Boundary terms in a cluster bound for the spinless t–V model on the tetrahelix at n = 1/3

Spinless fermions move on an infinite one-dimensional lattice. The bonds are of three types:
  α (first neighbours): j–(j+1), with t = 1, V = 6
  β (second neighbours): j–(j+2), with t = 1, V = 6
  γ (third neighbours): j–(j+3), with t = 0.25, V = 1.5
Each site has six bonds.

  H = Σ_bonds [−t T_ij + V n_i n_j],

with T_ij = c†_i c_j + h.c. and n_i = c†_i c_i. There are n = 1/3 fermions per site, and e is the ground-state energy per site.

Take 9 consecutive sites, numbered 1 to 9. Which equalities between the means of equivalent operators raise its lower bound on e most, once the weights of H's own terms are optimized?

Bounds are rounded outwards (lower ones down, upper ones up). Gaps and percentages come from the printed numbers.

Averaging a ground state over the lattice's symmetries keeps its energy and gives equivalent terms equal means. So if a cluster operator h has the same total coefficient, for each type of term, as one cell of H − μ Σ n_i, then e − (1/3)μ = ⟨h⟩, which is at least the lowest level λ of h over all sectors of particle number. Each bound has its own best μ, and a cluster's means refer to a mixture of the lowest states of h with the right density. The cluster has the bonds α 12 23 34 45 56 67 78 89, β 13 24 35 46 57 68 79, γ 14 25 36 47 58 69. Equal weights give
  h = −0.125(T_12 + T_23 + T_34 + T_45 + T_56 + T_67 + T_78 + T_89) − (1/7)(T_13 + T_24 + T_35 + T_46 + T_57 + T_68 + T_79) − (1/24)(T_14 + T_25 + T_36 + T_47 + T_58 + T_69) + 0.75(n_1 n_2 + n_2 n_3 + n_3 n_4 + n_4 n_5 + n_5 n_6 + n_6 n_7 + n_7 n_8 + n_8 n_9) + (6/7)(n_1 n_3 + n_2 n_4 + n_3 n_5 + n_4 n_6 + n_5 n_7 + n_6 n_8 + n_7 n_9) + 0.25(n_1 n_4 + n_2 n_5 + n_3 n_6 + n_4 n_7 + n_5 n_8 + n_6 n_9) − μ[(1/9)(n_1 + n_2 + n_3 + n_4 + n_5 + n_6 + n_7 + n_8 + n_9)],
and e ≥ −0.42687 at μ ≈ 7.78. The largest sector has 126 states. Some of the means that should agree are (uncertified)
  T_12 0.695, T_23 0.234, T_34 0.200, T_45 0.622;
  T_13 0.379, T_24 0.156, T_35 0.233, T_46 0.358;
  n_1 n_3 0.028, n_2 n_4 0.016, n_3 n_5 0.021, n_4 n_6 0.006;
  T_14 0.082, T_25 0.104, T_36 0.121;
  n_1 n_4 0.179, n_2 n_5 0.089, n_3 n_6 0.024;
  n_1 0.757, n_2 0.185, n_3 0.091, n_4 0.213, n_5 0.507.
The optimized weights, at μ = 8.15, round to
  h = −0.04(T_12 + T_89)/2 − 0.11(T_23 + T_78)/2 − 0.41(T_34 + T_67)/2 − 0.44(T_45 + T_56)/2 − 0.11(T_13 + T_79)/2 − 0.22(T_24 + T_68)/2 − 0.42(T_35 + T_57)/2 − 0.25 T_46 − 0.07(T_14 + T_69)/2 − 0.11(T_25 + T_58)/2 − 0.07(T_36 + T_47)/2 + 0.29(n_1 n_2 + n_8 n_9)/2 + 1.42(n_2 n_3 + n_7 n_8)/2 + 1.95(n_3 n_4 + n_6 n_7)/2 + 2.34(n_4 n_5 + n_5 n_6)/2 + 0.95(n_1 n_3 + n_7 n_9)/2 + 1.73(n_2 n_4 + n_6 n_8)/2 + 2.1(n_3 n_5 + n_5 n_7)/2 + 1.22 n_4 n_6 + 0.38(n_1 n_4 + n_6 n_9)/2 + 0.58(n_2 n_5 + n_5 n_8)/2 + 0.54(n_3 n_6 + n_4 n_7)/2 − 0.45(n_1 + n_9)/2 − 1.29(n_2 + n_8)/2 − 2.08(n_3 + n_7)/2 − 2.8(n_4 + n_6)/2 − 1.53 n_5.
With 0, 1, 2, … fermions the lowest levels are about 0.00, −2.06, −2.771, −2.772, −2.761, −2.761, −2.02, −0.74, 1.68, 5.35. The proved minimum gives e ≥ −2.77187 + 8.15 × 1/3 ≥ −0.05521. A separate certificate, not shown, has less rounded coefficients, and its own minimum over all particle numbers gives −0.05403.

Upper bounds come from trial states. Uncorrelated sites, filled at random, have energy 1.5. A Hartree–Fock state in a tripled cell (densities that differ by up to 0.49 on equivalent sites) gives e ≤ 0.06620. Matrix-product states of bond dimension 16, 40 and 100 give e ≤ 0.00534, 0.00470 and 0.00463. A gap is the distance from a lower bound to 0.00463, relative to the energy 1.5 − 0.00463 = 1.49537 gained over the uncorrelated sites.

If operators F and G are equivalent in the lattice, a multiple of F − G may be added to h, and the best one forces ⟨F⟩ = ⟨G⟩. Below, operators are averaged over the permutations generated by (1 9)(2 8)(3 7)(4 6). For the five types of operator whose means disagree most, among simple ones on up to three orbitals, imposing just the most violated relation gives
  n_3 T_29 − n_2 T_18, with mean 0.035: e ≥ −0.05239;
  n_3 T_79 − n_1 T_57, with mean 0.028: e ≥ −0.05268;
  n_4 T_18 − n_5 T_18, with mean 0.027: e ≥ −0.05238;
  T_28 − T_17, with mean 0.026: e ≥ −0.05359;
  n_4 T_13 − n_1 T_24, with mean 0.023: e ≥ −0.05165.
Each step below makes such trials and keeps the best, reoptimizing all coefficients.
step | F | G | ⟨F⟩, ⟨G⟩ before | both after | lower bound | its rise as a share of the starting gap
1 | n_4 T_13 | n_1 T_24 | 0.126, 0.103 | 0.118 | −0.05165 | 4.1%
2 | n_2 T_14 | n_3 T_14 | −0.046, −0.059 | −0.054 | −0.05005 | 2.7%
3 | n_4 T_18 | n_5 T_18 | 0.092, 0.073 | 0.081 | −0.04915 | 1.5%
4 | n_4 T_15 | n_3 T_26 | −0.059, −0.069 | −0.063 | −0.04853 | 1.1%
5 | n_4 T_16 | n_3 T_16 | −0.049, −0.062 | −0.057 | −0.04811 | 0.7%
6 | n_4 T_39 | n_2 T_17 | 0.054, 0.047 | 0.052 | −0.04781 | 0.5%
7 | n_1 T_36 | n_4 T_69 | 0.027, 0.021 | 0.023 | −0.04763 | 0.3%
8 | n_5 T_16 | n_2 T_16 | −0.009, −0.014 | −0.012 | −0.04746 | 0.3%
9 | n_2 T_67 | n_4 T_89 | 0.136, 0.132 | 0.134 | −0.04737 | 0.2%

Optimizing the weights of H's terms imposes 20 relations and gives −0.05403. Whole families add to that:
family | more relations | lower bound | share of that gap closed
+ n_k n_i n_j | 28 | −0.04846 | 9.5%
+ T_ij | 4 | −0.05247 | 2.7%
+ n_i n_j | 4 | −0.05321 | 1.4%
+ the families on up to two orbitals together | 8 | −0.05159 | 4.2%
+ the families on up to three orbitals together | 120 | −0.04700 | 12%
The single families' largest mismatches at the optimized weights are n_1 n_2 n_8 0.012 against n_1 n_7 n_8 0.002; T_28 0.005 against T_17 −0.021; n_1 n_7 0.150 against n_2 n_8 0.142.
The last row includes 84 relations from families that were not tried alone. The last row took 2 s from a warm start, and the nine chosen relations reach 95% of its gain over their starting point.

The gap 0.05163 of the best bound splits among the terms of H by the difference of their uncertified means:
term | coefficient per site | mean in the bound | in the best trial state | part of the gap
T_ij on α bonds | −1 | 0.5249 | 0.4950 | 0.030
n_i n_j on α bonds | 6 | 0.0293 | 0.0350 | 0.034
T_ij on β bonds | −1 | 0.2765 | 0.2526 | 0.024
n_i n_j on β bonds | 6 | 0.0581 | 0.0527 | −0.032
T_ij on γ bonds | −0.25 | 0.0057 | 0.0094 | −0.001
n_i n_j on γ bonds | 1.5 | 0.1539 | 0.1521 | −0.003

Result: −0.04700 ≤ e ≤ 0.00463, a gap of 3.5%. The lower bound comes from adding the families on up to three orbitals together, by a separate certificate that is not shown. The best mean-field energy found, 0.06620, is too high by 0.06157 to 0.11320.